Intermediate Hamiltonians for a charge screened by a Gaussian cloud

In the continuum in three dimensions, H = −½∇² + V(r) in atomic units, with V(r) = −erfc(0.5r)/r. Bound the lowest level E with ℓ = 0, by splitting off a solvable Coulomb Hamiltonian H₀ and projecting the rest on N functions. Errors, in brackets, are relative to the binding energy.

Bounds are rounded outwards (lower ones down, upper ones up), and the Sturmians' κ and Z in the safe direction. Errors come from the printed numbers.

Write H = H₀ + W with W > 0. By Cauchy–Schwarz, W ≥ Σ|i⟩(B⁻¹)ᵢⱼ⟨j| for any N functions, where Bᵢⱼ = ⟨i|1/W|j⟩. Bazley takes H₀'s lowest eigenstates, so the levels are bounded below by those of an N×N matrix, but capped at the first level of H₀ that is left out. Ritz's upper bound uses ⟨i|W|j⟩ in place of B⁻¹. Integrals and eigenvalues are enclosed in interval arithmetic, and errors are measured from the middle of a validated node count's interval. The tables give that matrix's lowest eigenvalue, the cap, and the resulting bounds.

For ℓ = 0, −0.051073 < E < −0.051072. The base potential −1/r leaves W = 1/r − erfc(0.5r)/r. H₀'s levels begin −0.5, −1/8 and −1/18, and its first two reduced radial functions are r e^(−r) and (1 − r/2)r e^(−r/2). In the first, ⟨1/W⟩ ≈ 2.2133856, whose inverse 0.451797 replaces ⟨W⟩ ≈ 0.468989. For N = 2, with normalized functions, B ≈ [[2.21339, −0.386935], [−0.386935, 6.06425]] and B⁻¹ ≈ [[0.456892, 0.0291524], [0.0291524, 0.166761]].
N | matrix's lowest | cap | lower | Ritz
1 | −0.04820 | −1/8 | −0.1250 (145%) | −0.0310 (39%)
2 | −0.05216 | −1/18 | −0.0556 (8.9%) | −0.0493 (3.5%)
3 | −0.05216 | −1/32 | −0.0522 (2.2%) | −0.0496 (2.9%)
4 | −0.05215 | −0.02 | −0.0522 (2.2%) | −0.0497 (2.7%)
6 | −0.05214 | −1/98 | −0.0522 (2.2%) | −0.0498 (2.5%)
The cap sets the lower bound on E at N = 1 and 2.

Bound Coulomb states are not complete, but the Sturmians Sₙ, which are r e^(−κr) times Laguerre polynomials orthonormal in the weight 1/r, are. With a base −Z/r, they make H₀ + ½κ² diagonal, with entries κ(n + 1) − Z for n = 0, 1, …. Projecting W on Sₙ/r then proves E ≥ −½κ² if that diagonal plus B⁻¹ is positive, and no omitted entry is negative. Any Z ≥ 1 keeps W positive, and Z is taken about as large as the omitted entries allow. The Ritz column uses its own κ, at which −½κ² is its result. For N = 1, κ = 0.545 and Z = 1 give the entries −0.455 and 0.09, and B⁻¹ ≈ 0.455257 lifts the first to 0.00026. For N = 2, κ = 0.388 and Z = 1.16 give the entries −0.772, −0.384 and 0.004. Then B ≈ [[1.211491, 0.3387805], [0.3387805, 1.228232]], and the sum [[0.122418, −0.246705], [−0.246705, 0.498227]] has determinant 0.00013.
N | κ | Z | lower | Sturmian Ritz | time
1 | 0.545 | 1 | −0.1486 (191%) | none found | 0.1 s
2 | 0.388 | 1.16 | −0.0753 (47%) | none found | 0.2 s
3 | 0.347 | 1.38 | −0.0603 (18%) | none found | 0.4 s
4 | 0.331 | 1.64 | −0.0548 (7.3%) | none found | 0.5 s
6 | 0.3214 | 2.2 | −0.05165 (1.1%) | −0.0468 (8.4%) | 1.5 s
From below, six Sturmians beat the best result with six bound states.